Completing the square for Li₂He₂H¹⁰⁺ as a piece of the face-centred cubic lattice

Nuclei 1–5, of charges 1, 2, 2, 3, 3, are fixed at (0,1,1), (1,1,0), (1,1,2), (2,0,0) and (2,2,2), in units of 0.6/√2. An electron in ℝ³, at distances r₁, …, r₅ from them, has H = −½Δ − 1/r₁ − 2/r₂ − 2/r₃ − 3/r₄ − 3/r₅ in atomic units. We bound its ground energy E from below by an inequality that holds point by point.

Bounds are rounded outwards (lower ones down, upper ones up). Gaps, and the percentages of them closed, come from the printed numbers.

For any real vector field F, ‖∇ψ + Fψ‖² ≥ 0 shows that E is at least the infimum of W = V + ½div F − ½|F|², V being H's potential. With unit vectors uᵢ pointing away from the nuclei, div uᵢ = 2/rᵢ. So F = u₁ + 2u₂ + 2u₃ + 3u₄ + 3u₅ cancels V exactly, but reaches |F| = 11 far away and proves only E ≥ −60.5.

The point group C₂ makes the sites within {2,3} and {4,5} equivalent. The distances are
site | to 1 | to 2 | to 3 | to 4 | to 5
1 | 0 | 0.6 | 0.6 | 1.04 | 1.04
2 | 0.6 | 0 | 0.849 | 0.6 | 1.04
4 | 1.04 | 0.6 | 1.04 | 0 | 1.2

Keep those cusps but let F = Σ fᵢuᵢ weaken with tᵢ = rᵢ/(rᵢ + 0.6). Then V + ½div F = Σ [(fᵢ − Zᵢ)/rᵢ + ½uᵢ·∇fᵢ], Zᵢ being the charges. Tuning the coefficients, and then searching among round ones nearby, gives
f₁ = 1 − 0.1t₁ − 2.2t₁² + 0.8t₁(t₂+t₃) − 0.1t₁(t₄+t₅),
f₂ = 2 − 5t₂ − 4.1t₂² − 0.5t₂t₁ + 3.3t₂t₃ + 3.7t₂t₄ + 2.4t₂t₅,
f₄ = 3 − 3.2t₄ − 5.2t₄² + 1.3t₄t₁ + 2.5t₄t₂ + 0.4t₄t₃ + 1.9t₄t₅,
and the others by symmetry. Far away every t is 1, so Σ fᵢ = 0.1 + 2×1.8 + 2×0.7 = 5.1 and W = −13.005. At some nearer points, in floating point, with W from the two rounded columns before it:
point | all tᵢ | all fᵢ | V + ½div F | ½F² | W
centroid | 0.46 0.42 0.42 0.53 0.53 | 0.75 1.03 1.03 1.31 1.31 | −15.346 | 0.010 | −15.356
midway 1–2 | 0.33 0.33 0.53 0.57 0.62 | 0.91 1.60 0.65 1.01 0.83 | −11.937 | 2.165 | −14.102
midway 2–4 | 0.57 0.33 0.60 0.33 0.64 | 0.60 1.37 −0.08 2.37 0.72 | −13.746 | 0.416 | −14.162
midway 2–3 | 0.41 0.41 0.41 0.55 0.55 | 0.81 1.10 1.10 1.20 1.20 | −14.933 | 0.163 | −15.096
midway 1–4 | 0.46 0.33 0.53 0.46 0.62 | 0.75 1.45 0.48 1.71 0.81 | −14.013 | 1.592 | −15.605
At a nucleus W stays finite, but can depend on the direction of approach: −11.82 ± 1.84 at 1, −14.24 ± 1.15 at 2 and −13.63 ± 1.85 at 4. The lowest value that a search finds is −15.611, at the distances 0.54, 0.27, 0.65, 0.51, 0.94 from the nuclei. Points prove nothing between them, so interval arithmetic covers space, up to symmetry, with about 200000 boxes, and proves W ≥ −15.62 in all of them and beyond. Hence E ≥ −15.62.

W is concave in the coefficients, so tuning them is a convex problem. The proved floors below come from unrounded coefficients, tuned with a penalty on their size and a margin far away to spare boxes; the last column is the optimum without those, on sample points and uncertified. If ten million boxes give no proof, the penalty is raised, and the table counts only the last try. Gaps are measured from the top of −15.088 ≤ E ≤ −15.052, which 11 Sturmian shells give in 1.4 s.
terms in fᵢ | coefficients | E ≥ | gap/(−E) | boxes | time | optimum
tᵢ | 3 | −25.2 | 67% | 2000 | 0.4 s | −25.1
up to tᵢ² | 6 | −20.9 | 39% | 20000 | 0.3 s | −20.6
up to tᵢ⁴ | 12 | −17.3 | 15% | 70000 | 0.4 s | −17.2
up to tᵢ², tᵢtⱼ | 16 | −15.54 | 3.2% | 600000 | 2.4 s | −15.51
up to tᵢ³, tᵢtⱼ | 19 | −15.49 | 2.9% | 700000 | 3.4 s | −15.47
up to tᵢ⁴, tᵢtⱼ, tᵢ²tⱼ, tᵢtⱼ² | 42 | −15.32 | 1.8% | 7000000 | 23 s | −15.30

From the optimum −20.6, two more powers of tᵢ close 61% of the gap, and the products tᵢtⱼ instead close 92%. Leaving out one product and its symmetric partners lowers the optimum −15.51 to −15.79 for t₂t₄ (0.6 apart) and −15.62 for t₂t₅ (1.04 apart), but widens the fourth row's optimal gap by under a fifth for t₁t₂ (0.6 apart), t₁t₄ (1.04 apart), t₂t₃ (0.849 apart) or t₄t₅ (1.2 apart).